Two atoms in a one-dimensional trap with a point barrier

Atoms A and B of masses 1 and 1 move on a continuous line, each in a harmonic trap with ħ = ω = 1, at whose centre sits a fixed point barrier C. Pairs repel by gδ(x − x′), with g(AB) = 2, g(AC) = 10 and g(BC) = 0.5. E is the second level of odd parity.

Bounds are rounded outwards (lower ones down, upper ones up). Gaps come from the printed numbers.

In mass-scaled coordinates this is a plane oscillator, where a pair of reduced mass μ makes a δ line of strength γ = g√μ: 2√(1/2) = 1.4142 for AB, 10√1 = 10.000 for AC and 0.5√1 = 0.50000 for BC. Each ordering fills a wedge of angle φ, with cos²φ = (1/2) × 1/1² = 1/2 (45.00°) for BAC, cos²φ = (1/2) × 1/1² = 1/2 (45.00°) for ABC and φ = 90° for ACB. Free levels are 2, 2, 4, 4, 4, 4, 6, 6, …, and hard cores on all three pairs give 1 + 180°/45.00° in BAC, so 2 ≤ E ≤ 5.

In the free states with (1, 0) and (0, 1) quanta along and across AB, √π V = 1.4142 × [[1, 0], [0, 0]] + 10.000 × [[1/2, 1/2], [1/2, 1/2]] + 0.50000 × [[1/2, −1/2], [−1/2, 1/2]] ≈ [[6.664, 4.750], [4.750, 5.250]], with eigenvalues 1.155 and 10.759, so first order estimates 2 + 10.759/√π = 8.070, beyond even the hard-core value.

Weinstein weakens each line by letting it act on only n Hermite modes. With G their free resolvent, each negative eigenvalue of 1/γ + G(ε) is a level lifted above ε. Take ε = 3.26 and the mode x exp(−x²/2), which leaves 1.76 for the motion across. On one line G = Γ(−0.63)/2Γ(−0.13) = 0.22666. Between lines whose directions differ by θ, √π G = Σⱼ C(2j, j) 4⁻ʲ cos²ʲ⁻¹θ (cos²θ − 2j sin²θ)/(2j + 2 − ε):
AB and AC, θ = 45.00°: √(1/2) × [−1/1.26 − (1/4)/0.74 − (9/32)/2.74 − (25/128)/4.74 − (245/2048)/6.74 + …], so the whole series gives G = −0.52173
AB and BC, θ = 45.00°: √(1/2) × [−1/1.26 − (1/4)/0.74 − (9/32)/2.74 − (25/128)/4.74 − (245/2048)/6.74 + …], so G = −0.52173
AC and BC, θ = 180° − 90.00°: G = 0 at a right angle.
On AB, AC and BC, 1/γ + G = [[0.70711 + 0.22666, −0.52173, −0.52173], [−0.52173, 0.10000 + 0.22666, 0], [−0.52173, 0, 2.00000 + 0.22666]], with eigenvalues −0.0061, 1.07 and 2.43. Of two free levels under 3.26, one can stay, so E ≥ 3.26. At 3.31, [[0.981, −0.520, −0.520], [−0.520, 0.374, 0], [−0.520, 0, 2.274]] lifts zero of two, too few.

Rayleigh–Ritz with polynomials in each wedge's polar coordinates gives upper bounds. Gaps are relative to the shift from 2, about 1.36.
n | trial functions | lower | upper | gap | time
1 | 6 | 3.26 | 3.97 | 52% | 60 ms
2 | 18 | 3.358 | 3.383 | 1.8% | 70 ms
4 | 60 | 3.36287 | 3.36336 | 0.036% | 0.13 s
8 | 126 | 3.363259 | 3.363317 | 0.0043% | 0.14 s
16 | 270 | 3.3633074 | 3.3633159 | 0.00063% | 0.30 s
32 | 432 | 3.3633144 | 3.3633159 | 0.00011% | 0.74 s
So 3.3633144 ≤ E ≤ 3.3633159. Eight modes give 2.892 without AB (whose trial ⟨V⟩ is 0.303), 2.667 without AC (whose trial ⟨V⟩ is 0.089) and 3.296 without BC (whose trial ⟨V⟩ is 0.065).

The same methods enclose the other low levels of this symmetry.
level | free | bounds (lower at n = 8) | all cores hard
lowest | 2 | [2.407583, 2.407619] | 1 + 180°/90.00° ≈ 3.000 in ACB
third | 4 | [4.344843, 4.344855] | 1 + 180°/45.00° ≈ 5.000 in ABC
fourth | 4 | [4.372124, 4.372212] | 3 + 180°/90.00° ≈ 5.000 in ACB
fifth | 4 | [4.868588, 4.868590] | 1 + 360°/90.00° ≈ 5.000 in ACB
sixth | 4 | [5.29734, 5.29758] | 3 + 180°/45.00° ≈ 7.000 in BAC

Scaling all couplings:
g(AB), g(AC), g(BC) | lower at n = 16 | upper
0.2, 1, 0.05 | 2.4435250 | 2.4435255
1, 5, 0.25 | 3.0620892 | 3.0620943
4, 20, 1 | 3.700085 | 3.700097
20, 100, 5 | 4.5290387 | 4.5290431